The first gap of a non-separable three-dimensional optical lattice, without searching the zone

An atom in the infinite continuum has H = −(∂x² + 1.5∂y² + 2∂z²) + V, of period 2π in each coordinate, with

V = −C₁ − C₂ − C₃ − 0.2 C₄ − 0.3 C₅ − 0.5 C₆ + 0.6 C₇
C₁ = cos x
C₂ = cos y
C₃ = cos z
C₄ = cos 2x
C₅ = cos 2y
C₆ = cos 2z
C₇ = cos x cos 2y cos z

All quantities are dimensionless, and Eₙ(k) is the nth Bloch level. Bound Δ = min E₂(k) − max E₁(k).

Bounds are rounded outwards (lower ones down, upper ones up). Percentages and bounds on Δ come from the printed numbers.

First compare with separable potentials. For factors in [−1, 1], a product falls short of 1 by at most the sum of their shortfalls, and is at most the mean of their squares. Both bounds are exact at the origin:

−2 + cos x + cos 2y + cos z ≤ C₇ ≤ 1/2 + (1/6) cos 2x + (1/6) cos 4y + (1/6) cos 2z
V ≥ V₋ = −1.2 − 0.4 cos x − 0.2 cos 2x − cos y + 0.3 cos 2y − 0.4 cos z − 0.5 cos 2z
V ≤ V₊ = 0.3 − cos x − 0.1 cos 2x − cos y − 0.3 cos 2y + 0.1 cos 4y − cos z − 0.4 cos 2z

Their bands are sums of one-dimensional bands, whose edges are periodic or antiperiodic levels. Leaving out the constants:

axis | V₋: band 1 starts above | V₋: band 2 starts above | V₊: band 1 ends below
x | −0.091 | 0.442 | −0.369
y | −0.262 | 0.715 | −0.247
z | −0.063 | 0.694 | −0.112

So E₁ ≤ 0.3 − 0.369 − 0.247 − 0.112 = −0.428 and, exciting along x, E₂ ≥ −1.2 + 0.442 − 0.262 − 0.063 = −1.083. These bounds overlap, so they don't decide whether there is a gap.

Next put walls at x, y, z = ±π. Every Bloch state is allowed by free (Neumann) walls, and every state within hard (Dirichlet) walls obeys any Bloch condition. So at all k, E₂ is at least the second free level N₂, and E₁ at most the first hard level D₁. The box's states separate by parity. Term by term V ≥ −(1×1 + 1×1 + 1×1 + 0.2×1 + 0.3×1 + 0.5×1 + 0.6×1) = −4.6, and subdividing the cell proves V ≥ v = −3.42.

The factor cosⁿ(x/2) vanishes on the walls, and has ⟨−∂x²⟩ = n²/(8n − 4) and ⟨cos hx⟩ = n!²/[(n − h)!(n + h)!]. The product with n = 2, 2 and 2 has kinetic energy 1/3 + 1/2 + 2/3, and ⟨C₁⟩ = 2/3, ⟨C₂⟩ = 2/3, ⟨C₃⟩ = 2/3, ⟨C₄⟩ = 1/6, ⟨C₅⟩ = 1/6, ⟨C₆⟩ = 1/6 and ⟨C₇⟩ = 2/27. So D₁ ≤ −0.622.

N₂ is the least of the second all-even free level and the other parities' lowest ones.

In large bases of sines and cosines, Ritz's method and a Schur complement, with V ≥ −3.42 on the omitted functions, give:

walls | first function | its energy | lowest level | second level
free | 1 | 0 | [−1.008, −1.007] | [0.592, 0.593]
free | sin(z/2) | 1 | [0.193, 0.194] | –
free | sin(y/2) | 0.875 | [0.089, 0.090] | –
free | sin(x/2) | 0.75 | [0.01667, 0.01668] | –
free | sin(y/2) sin(z/2) | 1.875 | [1.387, 1.388] | –
free | sin(x/2) sin(z/2) | 1.75 | [1.293, 1.294] | –
free | sin(x/2) sin(y/2) | 1.625 | [1.182, 1.183] | –
free | sin(x/2) sin(y/2) sin(z/2) | 2.625 | [2.427, 2.428] | –
hard | cos(x/2) cos(y/2) cos(z/2) | −0.375 | [−0.72621, −0.72620] | –

So N₂ ≥ 0.01667, from the sin(x/2) level, D₁ ≤ −0.72620, and Δ ≥ 0.74287. Conversely, E₂ ≤ 0.01668 at k = (1/2, 0, 0) and E₁ ≥ −0.72621 at (1/2, 1/2, 1/2), so Δ ≤ 0.74289. Reflected in the walls, a box's states are Bloch states, and here the walls lose nothing within the precision. Smaller bases, with at least one function for each level, fall short of that upper bound on Δ as follows.

kinetic energy up to | free functions | N₂ ≥ | D₁ ≤ | Δ ≥ | relative shortfall | time
1 | 9 | −2.24 | −0.37 | −1.87 | 352% | 55 ms
2.5 | 21 | −1.06 | −0.37 | −0.69 | 193% | 94 ms
5 | 48 | −0.05 | −0.59 | 0.54 | 27% | 39 ms
10 | 115 | 0.014 | −0.715 | 0.729 | 1.9% | 43 ms
20 | 287 | 0.01664 | −0.72604 | 0.74268 | 0.028% | 56 ms
40 | 754 | 0.01667 | −0.72620 | 0.74287 | 0.0027% | 0.1 s

Moving one pair of walls to 0 and 2π gives N₂ ≥ −0.979 and D₁ ≤ 0.24 for x; N₂ ≥ −0.922 and D₁ ≤ 0.256 for y; N₂ ≥ −0.846 and D₁ ≤ 0.291 for z. Each of these fails to separate the bands.